Using the spin of an open shell in a 2-RDM bound: 5 electrons in 5 orbitals of the radical [CH]=NS

The radical CH₂NS (SMILES [CH]=NS). Bond lengths in Å: C–N 1.18; N–S 1.78. We keep 5 electrons in 5 localized ROHF/6-31G* orbitals of the doublet, and freeze the other 26. Filled in the mean field: 1 = σ(N–S), 2 = π(C–N). Half filled: 3 = σ*(C–N–S). Empty: 4 = π*(C–N), 5 = σ*(N–S).

H = Σ h_pq E_pq + ½ Σ (pq|rs)(E_pq E_rs − δ_qr E_ps), where E_pq = a_p†a_q + b_p†b_q, and a and b annihilate up and down electrons. Our bounds are for this finite model, defined by these rounded integrals, with h_pq = h_qp, (pq|rs) = (qp|rs) = (rs|pq) and all others zero. All energies are in millihartree.
h11 = −2528, h22 = −2287, h33 = −1724, h44 = −1850, h55 = −1669, h13 = 64, h15 = −385, h24 = 219, h35 = −62
(11|11) = 598, (11|22) = 445, (11|33) = 340, (11|44) = 418, (11|55) = 520, (22|22) = 536, (22|33) = 393, (22|44) = 514, (22|55) = 402, (33|33) = 457, (33|44) = 427, (33|55) = 317, (44|44) = 539, (44|55) = 383, (55|55) = 500
(12|12) = 23, (13|13) = 45, (14|14) = 18, (15|15) = 132, (23|23) = 14, (24|24) = 147, (25|25) = 13, (34|34) = 26, (35|35) = 53, (45|45) = 15
(11|13) = 44, (11|15) = 112, (11|24) = −107, (11|35) = −21, (22|13) = −28, (22|15) = 117, (22|24) = −57, (22|35) = 46, (33|13) = −59, (33|15) = 31, (33|24) = 42, (33|35) = 72, (44|13) = −44, (44|15) = 101, (44|24) = −7, (44|35) = 61, (55|13) = 42, (55|15) = 85, (55|24) = −101, (55|35) = −30
(12|14) = −15, (12|23) = −7, (12|25) = 13, (12|34) = −2, (12|45) = −16, (13|15) = −12, (13|24) = −38, (13|35) = −42, (14|23) = −2, (14|25) = −13, (14|34) = −11, (14|45) = 11, (15|24) = −68, (15|35) = 28, (23|34) = 9, (23|45) = 6, (24|35) = 33, (25|34) = 5, (25|45) = −11, (34|45) = 3

How cheaply can we narrow the window on the energy E of the lowest doublet, and how much comes from its spin alone? The variational 2-RDM (two-electron reduced density matrix) lower bound, or bootstrap, is a semidefinite program. Its unknowns are the one- and two-body moments (expectation values), and it minimizes ⟨H⟩ under conditions that the true state meets. The moments that it finds, the minimizer, need not be those of any state. They can be taken real, and averaged over spin rotations and the changes of orbitals' signs that leave H unchanged. For an open shell, averaging over rotations makes the program smaller but the bound weaker. We start with the sum rules ⟨N⟩ = 5, ⟨E_pq N⟩ = 5⟨E_pq⟩ and ⟨S²⟩ = ¾, and with ⟨O†O⟩ ≥ 0 for every O that removes two electrons (the P condition), adds two (Q) or moves one (G). Our plan from the start is to take the state with Sz = S in place of the average over rotations. In the first step we compare that with some cheap conditions, and then we set a target for the gap. At each later step we try further conditions, going on to larger ones, up to a limit, if none gains much. We shortlist them by their results, and from that list keep the cheapest that meets the target, or else the cheapest that gains at least nine tenths as much as the best.

For orbital 1, say, α1 = a1†a1, β1 = b1†b1, α1′ = 1 − α1, n1 = E11, m1 = 2 − n1, q1 = n1 − 1, S1 is its spin, and z1, s1 and d1 project on zero, single and double occupation. A configuration lists the number of electrons in each orbital. The upper bound comes from a trial state, here the lowest doublet eigenvector, at −7134.47. Its main configurations, with their weights rounded down, are 22100 94.2%, 20120 2.3%, 12101 0.79%, 02102 0.77%, 11111 0.56%, 22001 0.32%. Numbers are computed in floating point unless they are called proved. Proved bounds are rounded outwards. Unproved energies and gains can be off by 1 in their last digit, as we round them so that they add up. Working uses the printed numbers, an expectation value given without working uses the unrounded moments, and a 0 may be a small number rounded.

Step 1. P, Q and G give −7146.41, which leaves a gap of 11.94. We show a few of the moments, rounded, in units of 10⁻⁴. We mostly pick ones that differ a lot from the trial state's, or that a test below depends on.
moment | meaning | trial state | minimizer
z1 | σ(N–S) empty | 85 | 176
m1n5 | holes in σ(N–S) times electrons in σ*(N–S) | 494 | 770
S1·S3 | spin correlation of σ(N–S) and σ*(C–N–S) | −41 | −101
S2·S3 | spin correlation of π(C–N) and σ*(C–N–S) | −20 | 57
S3·S4 | spin correlation of σ*(C–N–S) and π*(C–N) | −1 | 107
E51² | a pair from σ(N–S) to σ*(N–S) | −1774 | −2099
E51E42 | electrons from σ(N–S) to σ*(N–S) and from π(C–N) to π*(C–N) | 1345 | 1703
Against the trial state, the minimizer changes the terms of H that move no electrons by +12.5. Among the others, it saves most on moving two electrons from σ(N–S) and π(C–N) to π*(C–N) and σ*(N–S) (−4.9), then a pair from σ(N–S) to σ*(N–S) (−4.3), then an electron from σ(N–S) to σ*(N–S) (−3.5).

In this step we search separately for inequalities that involve the total spin, and reserve up to two numbered tests for them, even if other kinds of test promise more. To find the other numbered tests, we scan thousands of simple inequalities and equations at the minimizer, and pick a few that it breaks, favouring short ones with a large estimated gain. For contrast, we sometimes add one that it meets.

(1) While σ(N–S) holds one electron, the other orbitals have spin 0 or 1, to make ½ in all. Then S1·S = ½(S² + S1² − (S − S1)²) is ¾ or −¼. So S1·S ≥ −¼ s1.
⟨S1·S⟩ = ⟨¾ s1 + S1·S2 + S1·S3 + S1·S4 + S1·S5⟩ = ¾(61) + (−28) + (−101) + 20 + (−13) ≈ −76
⟨¼ s1 + S1·S⟩ = ¼(61) + (−76) ≈ −61, which is impossible. The trial state gives 109. Mixing in 61/170 ≈ 36% of the trial state would repair it, so alone it can close at most that much of the gap.

(2) Let T = S2 + S4, the spin of π(C–N) and π*(C–N), and R = S − T. They must couple to spin ½, so T·S = ½(S² + T² − R²) is 0 if T² = 0, and otherwise has these ranges: T² = ¾, −¼ to ¾; T² = 2, −½ to 1. So T² − T·S ≥ 0.
⟨T·R⟩ = ⟨S1·S2 + S2·S3 + S2·S5 + S1·S4 + S3·S4 + S4·S5⟩ = −28 + 57 + 36 + 20 + 107 + (−43) = 149
With T·S = T² + T·R, ⟨T² − T·S⟩ = ⟨−T·R⟩ = −149, which is impossible. The trial state gives 44.

(3) An odd number of electrons in σ(N–S), σ*(C–N–S) and σ*(N–S) leaves a net spin. With Y = m1 − q3 − n5 and T = S1 + S3 + S5, Y + 2Tz is odd, so its square is at least 1, and averaging over rotations gives 3Y² + 4T² ≥ 3.
⟨Y²⟩ = ⟨1 + m1 + n5 + 2 z1 − s3 + 2 d5 − 2 m1q3 − 2 m1n5 + 2 q3n5⟩ = 10000 + 414 + 477 + 2(176) − 9906 + 2(188) − 2(−24) − 2(770) + 2(−110) = 1
⟨T²⟩ = ⟨¾ s1 + ¾ s3 + ¾ s5 + 2 S1·S3 + 2 S1·S5 + 2 S3·S5⟩ = ¾(61) + ¾(9906) + ¾(101) + 2(−101) + 2(−13) + 2(−84) = 7155
⟨3Y² + 4T² − 3⟩ = 3(1) + 4(7155) − 30000 = −1377, which is impossible. The trial state gives 159.

Erdahl's T1 condition is ⟨O†O + OO†⟩ ≥ 0 for any sum O of products of three annihilators. The three-body terms cancel. T2 is like T1, but for products of a creator followed by two annihilators. Braces limit O to some orbitals. Three sets in braces give the orbitals for each of O's three factors. Doublet or quartet limits O to that spin. We can ask that a few orbitals have a positive reduced density matrix, with only the electron numbers and spins that the other orbitals can complete. Its higher moments are new unknowns, shared with any other condition on those orbitals.
A condition's cost is its number of Lagrange multipliers: one for an equation or inequality, and r(r + 1)/2 for each spin block with r rows, which makes 1000 for P, Q and G. Its least eigenvalue is that of its matrix at the current minimizer, in the moments' units, with a row for each distinct product of operators. Its gain is the rise in the bound when we add it and solve again. A density matrix has a row for each allowed state. Higher moments are chosen to make the least eigenvalue as large as possible, even where kept conditions share them.
Instead of averaging over rotations, we can take the member |ψ⟩ of the multiplet with Sz = S. Its up and down moments are then separate unknowns, the sum rules say that N↑ − 3, N↓ − 2 and S₊ = Σ a_p†b_p annihilate it, and each block has one change in Sz instead of one spin.
To search for good orbitals for a type of condition, we estimate the gains of many choices, solve with up to three of the most promising, and list the best. Other candidates may just take the orbitals of a numbered test. In all we solve with 15 conditions, and list 9.
condition | cost | least eigenvalue | gain
(1) alone | 1 | – | 0.18
(1) for every choice of orbitals | 5 | – | 0.20
(2) for every choice of orbitals | 10 | – | 0.85
quartet T1 | 55 | −67 | 2.99
density matrix of {1,3,5} | 103 | −7.5 | 4.92
T1 on {1,3,4,5} | 220 | −57 | 4.11
quartet T2 on {1,3,4,5} | 300 | −113 | 3.14
doublet T2 on {1,2,4,5}†{1,5}{3,5} | 406 | −94 | 3.47
P, Q and G for Sz = S | 2795 | – | 8.61
Taking Sz = S gains most in this table, but we put a low cap on the others' cost. Adding all of T1 instead would gain 9.66 at a cost of 875. As planned, we take Sz = S from now on, and the gap falls to 3.33. We set a target of 0.7.

Step 2.
moment | meaning | trial state | minimizer
n4n5 | electrons in π*(C–N) times electrons in σ*(N–S) | 102 | 273
α3 − β3 | spin density of σ*(C–N–S) | 9774 | 9716
α4 − β4 | spin density of π*(C–N) | 22 | 58
E41E34 | electrons from σ(N–S) to π*(C–N) and from π*(C–N) to σ*(C–N–S) | 1 | 38
E41E52 | electrons from σ(N–S) to π*(C–N) and from π(C–N) to σ*(N–S) | −94 | 47

The negative eigenvalues of the whole T1 matrix, over spin orbitals, add up to −690 in those units, with most weight on products of the orbitals 125 (14%), 145 (9%), 124 (7%) and 234 (7%). Those of T2 add up to −3495, led by 4†15 (4%), 3†15 (3%), 4†24 (3%) and 2†15 (3%).

(4) This tests the amplitude for moving a pair from σ(N–S) to σ*(N–S) with the T2 operators u = b1†a3a5, v = b4†a4a5 and w = b5†a1a3, writing (u,v) for ⟨u†v + vu†⟩.
(u,u) = ⟨β1′α3α5 + β1α3′α5′⟩ = ⟨1 − β1′ − α3 − α5 + β1′α3 + β1′α5 + α3α5⟩ = 10000 − 231 − 9828 − 271 + 122 + 185 + 112 = 89
(v,v) = ⟨α4β4′α5 + α4′β4α5′⟩ = ⟨β4 − α4β4 + α4α5 − β4α5⟩ = 313 − 274 + 79 − 86 = 32
(w,w) = ⟨α1α3β5′ + α1′α3′β5⟩ = ⟨α3 − α1′α3 + α1′β5 − α3β5⟩ = 9828 − 111 + 103 − 114 = 9706
(u,v) = ⟨−a3†b4†b1a4⟩ = −28
(u,w) = ⟨a5†b5†b1a1⟩ = −939
(v,w) = 0
For O = 10u + 6v + w, (O,O) = 100(89) + 36(32) + 9706 + 120(−28) + 20(−939) + 12(0) = −2382, which is impossible. The trial state gives 1103. So alone it can close at most 2382/3485 ≈ 68% of the gap.

(5) In a doublet, the spins of π(C–N) and π*(C–N) are correlated equally along every axis, since S2·S4 − 3 S2z S4z has spin 2, which can't couple ½ to ½.
⟨S2·S4 − 3 S2z S4z⟩ = ⟨½ α2′α4 − ½ β2′α4 − ½ α2′β4 − a2†b4†b2a4 + ½ β2′β4⟩ = ½(327) − ½(306) − ½(273) − 35 + ½(311) = −5.5, which is impossible.

Spin-resolved P, Q and G count only the part of O|ψ⟩ whose spin equals its Sz = M ≥ 0. With O′ = [S₊, O] and O″ = [S₊, O′], its squared norm is ⟨O†O⟩ − ⟨O′†O′⟩/(2M + 2) + ⟨O″†O″⟩/(2(2M + 2)(2M + 3)). The quadrupole sum rules say that all two-body operators of spin 2 have zero expectation in a doublet.
We solve with 12 conditions, and list 9.
condition | cost | least eigenvalue | gain
(4) alone | 1 | – | 0.04
quadrupole sum rules | 55 | – | 0.32
T1 on {1,3,5} | 92 | −22 | 0.43
(4) for every choice of orbitals | 120 | – | 0.04
T2 on {1,3,5}†{2,4}{2,4} | 252 | −37 | 0.33
T1 on {2,4}{2,4}{1,3,5} | 252 | −27 | 0.92
spin-resolved P | 380 | −22 | 0.10
spin-resolved Q | 380 | −9.3 | 0.13
spin-resolved G | 1600 | −26 | 0.57
We keep T1 on {2,4}{2,4}{1,3,5}, and the gap falls to 2.41.

Step 3.
moment | meaning | trial state | minimizer
m2n5 | holes in π(C–N) times electrons in σ*(N–S) | 106 | 233
n4n5 | electrons in π*(C–N) times electrons in σ*(N–S) | 102 | 237
α2 − β2 | spin density of π(C–N) | 4 | 41
α3 − β3 | spin density of σ*(C–N–S) | 9774 | 9730
E51E42 | electrons from σ(N–S) to σ*(N–S) and from π(C–N) to π*(C–N) | 1345 | 1510

The negative eigenvalues of T1 add up to −425, led by 125 (14%), 145 (10%), 135 (9%) and 155 (7%). Those of T2 add up to −2164, led by 4†15 (6%), 3†15 (4%), 2†15 (4%) and 5†15 (3%).

(6) In a doublet, the spins of σ(N–S) and σ*(N–S) are correlated equally along every axis, since 3 S1z S5z − S1·S5 has spin 2, which can't couple ½ to ½.
⟨3 S1z S5z − S1·S5⟩ = ⟨−½ α1′α5 + ½ β1′α5 + ½ α1′β5 + a1†b5†b1a5 − ½ β1′β5⟩ = −½(138) + ½(169) + ½(97) + 7 − ½(151) = −4.5, which is impossible.

T2′ extends T2 by letting each of its two squares add its own single annihilators, on any of the same orbitals, to O.
We solve with 17 conditions, and list 11.
condition | cost | least eigenvalue | gain
quadrupole sum rules | 55 | – | 0.17
T1 on {1,2,5} | 92 | −12 | 0.18
T2 on {1,2} | 116 | 49 | 0.00
T2′ on {1,2} | 216 | 25 | 0.00
T1 on {5}{1,2,3}{1,2,5} | 222 | −15 | 0.47
T2 on {1,3,5}†{1,5}{1,5} | 252 | −15 | 0.17
spin-resolved P | 380 | −7.0 | 0.07
spin-resolved Q | 380 | −10 | 0.12
T2 on {1,3,5}†{5}{1,3,5} | 504 | −17 | 0.22
T1 on {1,3,4,5} | 620 | −21 | 0.87
spin-resolved G | 1600 | −20 | 0.40
We keep T1 on {1,3,4,5}, and the gap falls to 1.54.

Step 4. The unit is now 10⁻⁵.
moment | meaning | trial state | minimizer
m2n5 | holes in π(C–N) times electrons in σ*(N–S) | 1063 | 2201
n4n5 | electrons in π*(C–N) times electrons in σ*(N–S) | 1022 | 2114
α3 − β3 | spin density of σ*(C–N–S) | 97740 | 97392
α4 − β4 | spin density of π*(C–N) | 221 | 450
E51E42 | electrons from σ(N–S) to σ*(N–S) and from π(C–N) to π*(C–N) | 13454 | 14790
Against the trial state, the minimizer changes the terms of H that move no electrons by +2.76. Among the others, it saves most on moving two electrons from σ(N–S) and π(C–N) to π*(C–N) and σ*(N–S) (−1.74), then an electron from π(C–N) to π*(C–N) (−0.63), then two electrons from π(C–N) and σ*(C–N–S) to π*(C–N) and σ*(N–S) (−0.60).

The negative eigenvalues of T1 add up to −3020, led by 125 (17%), 145 (9%), 135 (7%) and 155 (6%). Those of T2 add up to −14047, led by 4†15 (5%), 5†24 (5%), 2†15 (4%) and 2†24 (4%).

(7) This tests the amplitude for moving two electrons from σ(N–S) and π(C–N) to σ*(C–N–S) and π*(C–N) with the T2 operators u = a4†b1b5, v = a4†b1b3, w = a5†b2b5 and x = a2†b3b5.
(u,u) = ⟨β1α4′β5 + β1′α4β5′⟩ = ⟨β5 + β1′α4 − β1′β5 − α4β5⟩ = 158
(v,v) = ⟨β1β3α4′ + β1′β3′α4⟩ = ⟨β3 − β1′β3 + β1′α4 − β3α4⟩ = 473
(w,w) = ⟨β2α5′β5 + β2′α5β5′⟩ = ⟨β5 + β2′α5 − β2′β5 − α5β5⟩ = 787
(x,x) = ⟨α2′β3β5 + α2β3′β5′⟩ = ⟨1 − α2′ − β3 − β5 + α2′β3 + α2′β5 + β3β5⟩ = 95087
(u,v) = ⟨b5†b3 − b5†b3β1′ − b5†b3α4⟩ = −27
(u,w) = ⟨−a5†b1†b2a4⟩ = −321
(u,x) = ⟨−a4†b3†b1a2⟩ = −2377
(v,w) = 0
(v,x) = ⟨a4†b5†b1a2⟩ = 5061
(w,x) = ⟨−a5†b3†b2a2⟩ = 260
For O = 20u − 7v + 7w + x, (O,O) = 400(158) + 49(473) + 49(787) + 95087 − 280(−27) + 280(−321) + 40(−2377) − 98(0) − 14(5061) + 14(260) = −24587, which is impossible. The trial state gives 26953. So alone it can close at most 24587/51540 ≈ 48% of the gap.

(8) X = α3 + α4 − α2′ takes integer values, so X(X − 1) ≥ 0.
⟨½X(X − 1)⟩ = ⟨α2′ − α2′α3 − α2′α4 + α3α4⟩ = 3184 − 2876 − 3149 + 2852 = 11, so it holds. The trial state gives 44.

(9) In a doublet, the spins of σ(N–S) and π(C–N) are correlated equally along every axis, since S1·S2 − 3 S1z S2z has spin 2, which can't couple ½ to ½.
⟨S1·S2 − 3 S1z S2z⟩ = ⟨−½ α1′α2′ + ½ β1′α2′ + ½ α1′β2′ − a1†b2†b1a2 − ½ β1′β2′⟩ = −½(188) + ½(480) + ½(388) − 156 − ½(480) = −56, which is impossible.

We solve with 22 conditions, and list 12. From a long list like this one we also drop some at random, but never the best of all.
condition | cost | least eigenvalue | gain
(7) alone | 1 | – | 0.01
(8) for every choice of orbitals | 10 | – | 0.00
quadrupole sum rules | 55 | – | 0.11
density matrix of {1,3,5} | 205 | – | 0.18
T1 on {5}{1,2,3}{1,2,5} | 222 | −16 | 0.01
spin-resolved Q | 380 | −56 | 0.05
spin-resolved P | 380 | −31 | 0.02
T1 on {2,4}{1,2,5}{1,4,5} | 526 | −154 | 0.14
T1 on {1,2,4,5} | 620 | −154 | 0.15
T2 on {1,2,3,5}†{2}{4,5} | 672 | −47 | 0.00
spin-resolved G | 1600 | −84 | 0.16
all of T1 | 2660 | −254 | 0.93
The last addition has cut the gain of T1 on {5}{1,2,3}{1,2,5} from 0.47 to 0.01. We keep all of T1, and the gap falls to 0.61.

That meets the target. All three spin-resolved conditions and the quadrupole sum rules, in place of our additions, would leave 2.47. Leaving out each addition in turn would lose 0.00, 0.00 and 0.93. So T1 on {1,3,4,5}, the costliest that the target can spare, could now be dropped, which would save 620 and leave a gap of 0.61. For comparison, P, Q and G for Sz = S would leave 0.08 with all of T2′ at a cost of 36960.

For the conditions that we kept, the Lagrange multipliers write H as a constant plus terms with nonnegative expectation values (a sum-of-squares certificate, too long to print). Rounding them and the trial state, checking in exact arithmetic and rounding the result outwards proves −7135.08 ≤ E ≤ −7134.46.
Evaluating the certificate in the trial state shows where the remaining gap is, rounded so as to add up: 0.02 in P, 0.03 in Q, 0.43 in G and 0.13 in all of T1. The other conditions have under 0.01 each.